Rydberg blockade on a 22-site patch of the triangular lattice, at detuning Δ = 2

22 atoms sit on a triangular grid of spacing 1 (dots are empty):
   .   .   1   .   .
 .   2   3   4   .
   5   6   7   8   .
 9  10  11  12  13
  14  15  16  17  18
 .  19  20  21   .
   .   .  22   .   .
A radius of 1.9 blockades 84 pairs. No such pair may be doubly excited. In units of half the Rabi frequency, H = −Σ σˣᵢ − Δk on the allowed configurations, where k counts excited atoms and Δ = 2. Bound the lowest energy E₀.

Bounds, including those on Hψ/ψ, ⟨k⟩ and the cliques' levels, are rounded outwards (lower ones down, upper ones up) unless marked ≈. Widths come from the printed bounds.

Keeping the blockade only inside the cliques {1,2,3,7}, {4,8}, {5,6,9,10}, {11,14,15,20}, {12,13,17,18}, {16,21,22}, {19} enlarges the space, which can only lower the energy. Each clique is then a superatom whose drive grows as √size, with lowest level −(2 + √(4 + 4×4))/2 > −3.237, −(2 + √(4 + 4×3))/2 = −3, −(2 + √(4 + 4×2))/2 > −2.733 and −(2 + √(4 + 4×1))/2 > −2.415, so E₀ ≥ −4×3.237 − 3 − 2.733 − 2.415 = −21.096.

Off-diagonal elements are ≤ 0, so E₀ ≥ min Hψ/ψ for any ψ > 0 (Barta). The N(k) configurations with k excitations leave at most F(k) atoms free to be excited. Take ψ = 0.96ᵏ. Then Hψ/ψ (last column) is lowest for an excited set that leaves the most free:
k | N | such a set | its free atoms | F | −k/0.96 − 2k − 0.96F ≥
0 | 1 | {} | {1…22} | 22 | −21.12
1 | 22 | {1} | {5,6,8…22} | 17 | −19.37
2 | 147 | {18,22} | {1…11,14,15} | 13 | −18.57
3 | 369 | {1,8,18} | {5,6,9,10,14,15,16,19,20,22} | 10 | −18.73
4 | 347 | {1,8,18,22} | {5,6,9,10,14,15} | 6 | −17.93
5 | 110 | {2,4,9,11,13} | {19,21,22} | 3 | −18.09
6 | 14 | {2,4,9,11,13,19} | {21} | 1 | −19.21
7 | 1 | {2,4,9,11,13,19,21} | {} | 0 | −21.3
So this ψ gives E₀ ≥ −21.30. From above, ψ = 4.9ᵏ weights the rows by N×24.01ᵏ, mostly k = 4 (1.39%), k = 5 (10.60%), k = 6 (32.39%) and k = 7 (55.55%). The unrounded weights give ⟨k⟩ ≥ 6.419, so E₀ ≤ −(2 + 2/4.9)⟨k⟩ ≤ −15.45.

Now let ψ be any function of k. Barta gives E₀ ≥ −18.5 if every ratio r(k) = ψ(k+1)/ψ(k) has F(k)r(k) ≤ 18.5 − 2k − k/r(k−1). Rounding each down:
  r(0) = 18.5/22 → 0.84
  r(1) = (18.5 − 2 − 1/0.84)/17 → 0.9
  r(2) = (18.5 − 4 − 2/0.9)/13 → 0.944
  r(3) = (18.5 − 6 − 3/0.944)/10 → 0.932
  r(4) = (18.5 − 8 − 4/0.932)/6 → 1.034
  r(5) = (18.5 − 10 − 5/1.034)/3 → 1.221
  r(6) = (18.5 − 12 − 6/1.221)/1 → 1.585
and finally 18.5 − 14 − 7/1.585 ≈ 0.084 ≥ 0. This is a tridiagonal eigenproblem with squared off-diagonals (k+1)F(k) = 22, 34, 39, 40, 30, 18, 7. Rayleigh's upper bound replaces F(k) by its mean (k+1)N(k+1)/N(k), giving 22, 2²×147/22 ≈ 26.7, 3²×369/147 ≈ 22.6, 4²×347/369 ≈ 15.0, 5²×110/347 ≈ 7.93, 6²×14/110 ≈ 4.58, 7²×1/14 ≈ 3.50.

Barta's and Rayleigh's bounds, each optimized separately, with parameters counted after symmetry and widths relative to the 2.9301 that driving provably gains below −14:
  ψ(k), from the two tridiagonal eigenvalues (7 parameters): [−18.4912, −15.4904], 102%
  a factor per excited atom (22 parameters, 0.1 s): [−19.1333, −16.9281], 75%
  × a function of k (28 parameters, 0.1 s): [−17.5579, −16.9286], 21%
  × a factor per free atom (50 parameters, 0.6 s): [−16.9661, −16.9300], 1.2%
  eigenvector (all 1011 configurations): [−16.9302, −16.9301]

With 50 parameters, the ψ found by minimizing ⟨H⟩ has min Hψ/ψ ≈ −21.79, while Barta's best ψ has ⟨H⟩ ≈ −16.91.

Elsewhere ψ(k) gives [−4.45, −4.01] at Δ = −4, [−10.86, −8.31] at Δ = 0 and [−140.36, −140.17] at Δ = 20. For large Δ the ends approach −7Δ − 7/Δ and −7Δ − 3.50/Δ.